Casimir bounds for a Heisenberg magnet on an infinite decorated chain of four sites per cell

Site i has spin sᵢ and spin vector Sᵢ (ħ = 1). H is the sum of h over all shifts of the site numbers by multiples of 4. Enclose the ground-state energy per cell, e₀, for
  (a) h = S₁·S₃ + S₁·S₄ + S₁·S₆ + S₂·S₄ + S₂·S₆ + S₃·S₇ + S₃·S₈ + S₄·S₇, with all spins 3/2
  (b) h = S₁·S₃ + 2S₁·S₄ + 2S₁·S₆ + 2S₂·S₄ + 2S₂·S₆ + S₃·S₇ + S₃·S₈ + 2S₄·S₇, with spin 1/2 on sites 1 and 4; 5/2 on sites 2 and 3
  (c) h = S₁·S₃ + S₁·S₄ + S₁·S₆ + S₂·S₄ + S₂·S₆ + S₃·S₇ + S₃·S₈ + S₄·S₇, with all spins 1
  (d) h = S₁·S₃ + S₁·S₄ + S₁·S₆ + S₂·S₄ + S₂·S₆ + S₃·S₇ + S₃·S₈ + S₄·S₇, with spin 5/2 on sites 1 and 4; 1/2 on sites 2 and 3

Bounds are rounded outwards (lower ones down, upper ones up). Percentages come from the rounded numbers as printed.

(a) Giving each term its own lowest eigenvalue, e₀ ≥ −30. Larger blocks can do better, and the addition of angular momenta solves some of them. Translates of a term count as the same term.

If the spins of two groups of sites add up to p ≥ q, the scalar product of their spin vectors is at least −q(p + 1). Allowing stars (a site with some of its neighbours), write h as the sum of the left sides in
  (1/2)S₁·(S₃ + S₄ + S₆) ≥ −(1/2)·(3/2)·(11/2) = −33/8
  (1/2)S₆·(S₁ + S₂ + S₈ + S₁₀) ≥ −(1/2)·(3/2)·7 = −21/4
  (1/2)S₇·(S₃ + S₄ + S₅ + S₁₁ + S₁₂) ≥ −(1/2)·(3/2)·(17/2) = −51/8
  (1/2)S₈·(S₃ + S₅ + S₆ + S₁₁) ≥ −21/4
The shared terms add up: 1/2 + 1/2 = 1 for S₁·S₃, S₁·S₄, S₁·S₆, S₂·S₄, S₄·S₇, S₃·S₈; (1/2)·2 = 1 for S₂·S₆, S₃·S₇. So e₀ ≥ −21. Allowing bipartite blocks (two groups with every bond between them) gains nothing.

For an upper bound, take the state, repeated every eight sites, with
  S₁ᶻ = S₂ᶻ = S₇ᶻ = S₈ᶻ = 3/2, S₃ᶻ = S₄ᶻ = S₅ᶻ = S₆ᶻ = −3/2
A bond between separate factors of the state gives ⟨Sᵢᶻ⟩⟨Sⱼᶻ⟩. Two cells give e₀ ≤ [(3/2)·(−3/2) + (3/2)·(−3/2) + (3/2)·(−3/2) + (3/2)·(−3/2) + (3/2)·(−3/2) + (−3/2)·(3/2) + (−3/2)·(3/2) + (−3/2)·(3/2) + (−3/2)·(3/2) + (−3/2)·(3/2) + (−3/2)·(3/2) + (−3/2)·(3/2) + (−3/2)·(3/2) + (3/2)·(−3/2) + (3/2)·(−3/2) + (3/2)·(−3/2)]/2 = −18.

Hence −21 ≤ e₀ ≤ −18, a gap of 17% of the trial energy's depth below the spectrum's mean (at 0).

(b) Term by term, e₀ ≥ −167/4.

Allowing stars, write h as the sum of the left sides in
  (1/2)S₁·S₆ ≥ −(1/2)·(1/2)·(7/2) = −7/8
  (1/2)S₁·(S₃ + S₄ + S₆) ≥ −(1/2)·(1/2)·(13/2) = −13/8
  S₆·(S₁ + S₂ + S₈ + S₁₀) ≥ −(5/2)·7 = −35/2
  (1/2)S₇·(S₃ + S₄ + S₅ + S₁₁ + S₁₂) ≥ −(1/2)·(5/2)·(15/2) = −75/8
  (1/2)S₄·(S₁ + S₇) ≥ −(1/2)·(1/2)·4 = −1
  (1/2)S₄·(S₁ + S₂ + S₇) ≥ −13/8
  (1/2)S₈·(S₃ + S₅ + S₆ + S₁₁) ≥ −(1/2)·(1/2)·9 = −9/4
Here 1/2 + 1/2 + 1 = 2 for S₁·S₆; 1/2 + 1/2 = 1 for S₁·S₃, S₃·S₈; 1/2 + 1/2 + 1/2 + 1/2 = 2 for S₁·S₄, S₄·S₇; 1·2 = 2 for S₂·S₆; 1 + 1/2 + 1/2 = 2 for S₂·S₄; (1/2)·2 = 1 for S₃·S₇. So e₀ ≥ −137/4 = −34.25. Allowing bipartite blocks gains nothing.

For an upper bound, take the state, repeated every eight sites, with
  S₁ᶻ = S₈ᶻ = 1/2, S₁₀ᶻ = S₇ᶻ = 5/2, S₁₁ᶻ = S₆ᶻ = −5/2, S₄ᶻ = S₅ᶻ = −1/2
Two cells give e₀ ≤ [(1/2)·(−5/2) + 2·(1/2)·(−1/2) + 2·(1/2)·(−5/2) + 2·(5/2)·(−1/2) + 2·(5/2)·(−5/2) + (−5/2)·(5/2) + (−5/2)·(1/2) + 2·(−1/2)·(5/2) + (−1/2)·(5/2) + 2·(−1/2)·(1/2) + 2·(−1/2)·(5/2) + 2·(−5/2)·(1/2) + 2·(−5/2)·(5/2) + (5/2)·(−5/2) + (5/2)·(−1/2) + 2·(1/2)·(−5/2)]/2 = −117/4 = −29.25.

Hence −34.25 ≤ e₀ ≤ −29.25, a gap of 17% of the trial energy's depth below the spectrum's mean (at 0).

(c) Term by term, e₀ ≥ −16.

Allowing stars, write h as the sum of the left sides in
  (1/2)S₁·(S₃ + S₄ + S₆) ≥ −(1/2)·1·4 = −2
  (1/2)S₆·(S₁ + S₂ + S₈ + S₁₀) ≥ −(1/2)·1·5 = −5/2
  (1/2)S₇·(S₃ + S₄ + S₅ + S₁₁ + S₁₂) ≥ −(1/2)·1·6 = −3
  (1/2)S₈·(S₃ + S₅ + S₆ + S₁₁) ≥ −5/2
Here 1/2 + 1/2 = 1 for S₁·S₃, S₁·S₄, S₁·S₆, S₂·S₄, S₄·S₇, S₃·S₈; (1/2)·2 = 1 for S₂·S₆, S₃·S₇. So e₀ ≥ −10. Allowing bipartite blocks gains nothing.

For an upper bound, take the state, repeated every eight sites, with
  S₁ᶻ = S₂ᶻ = S₇ᶻ = S₈ᶻ = −1, S₃ᶻ = S₄ᶻ = S₅ᶻ = S₆ᶻ = 1
Two cells give e₀ ≤ [−1 − 1 − 1 − 1 − 1 − 1 − 1 − 1 − 1 − 1 − 1 − 1 − 1 − 1 − 1 − 1]/2 = −8.

Hence −10 ≤ e₀ ≤ −8, a gap of 25% of the trial energy's depth below the spectrum's mean (at 0).

(d) Term by term, e₀ ≥ −19.

Allowing stars, write h as the sum of the left sides in
  (1/2)S₁·(S₃ + S₄ + S₆) ≥ −(1/2)·(5/2)·(9/2) = −45/8
  (1/2)S₆·(S₁ + S₂ + S₈ + S₁₀) ≥ −(1/2)·(1/2)·7 = −7/4
  (1/2)S₇·(S₃ + S₄ + S₅ + S₁₁ + S₁₂) ≥ −(1/2)·(1/2)·(19/2) = −19/8
  (1/2)S₈·(S₃ + S₅ + S₆ + S₁₁) ≥ −(1/2)·(5/2)·5 = −25/4
Here 1/2 + 1/2 = 1 for S₁·S₃, S₁·S₄, S₁·S₆, S₂·S₄, S₄·S₇, S₃·S₈; (1/2)·2 = 1 for S₂·S₆, S₃·S₇. So e₀ ≥ −16. Allowing bipartite blocks gains nothing.

For an upper bound, take the state, repeated every eight sites, with
  S₁ + S₈ (spin 5) and S₆ coupled to spin 9/2 up, with scalar product −3 and ⟨S₁ᶻ⟩ = ⟨S₈ᶻ⟩ = 27/11, ⟨S₆ᶻ⟩ = −9/22
  S₅ + S₁₂ (spin 5) and S₁₀ coupled to spin 9/2 down, with scalar product −3 and ⟨S₅ᶻ⟩ = ⟨S₁₂ᶻ⟩ = −27/11, ⟨S₁₀ᶻ⟩ = 9/22
  S₃ᶻ = −1/2, S₇ᶻ = 1/2
In a group of sites at its largest spin p, Sᵢ acts as sᵢ/p times the group's spin, and an inner bond gives sᵢsⱼ. The moments follow from a rule: if spins p and q are coupled to total spin S with Sᶻ = S, the first has the mean z component [S(S+1) + p(p+1) − q(q+1)]/(2S + 2). Two cells give e₀ ≤ [(27/11)·(−1/2) + (27/11)·(−27/11) − 3/2 − 3/2 + (9/22)·(−9/22) + (−1/2)·(1/2) + (−1/2)·(27/11) + (−27/11)·(1/2) + (−27/11)·(1/2) + (−27/11)·(27/11) − 3/2 − 3/2 + (−9/22)·(9/22) + (1/2)·(−1/2) + (1/2)·(−27/11) + (27/11)·(−1/2)]/2 = −1588/121 ≤ −13.1239.

Hence −16 ≤ e₀ ≤ −13.1239, a gap of 22% of the trial energy's depth below the spectrum's mean (at 0).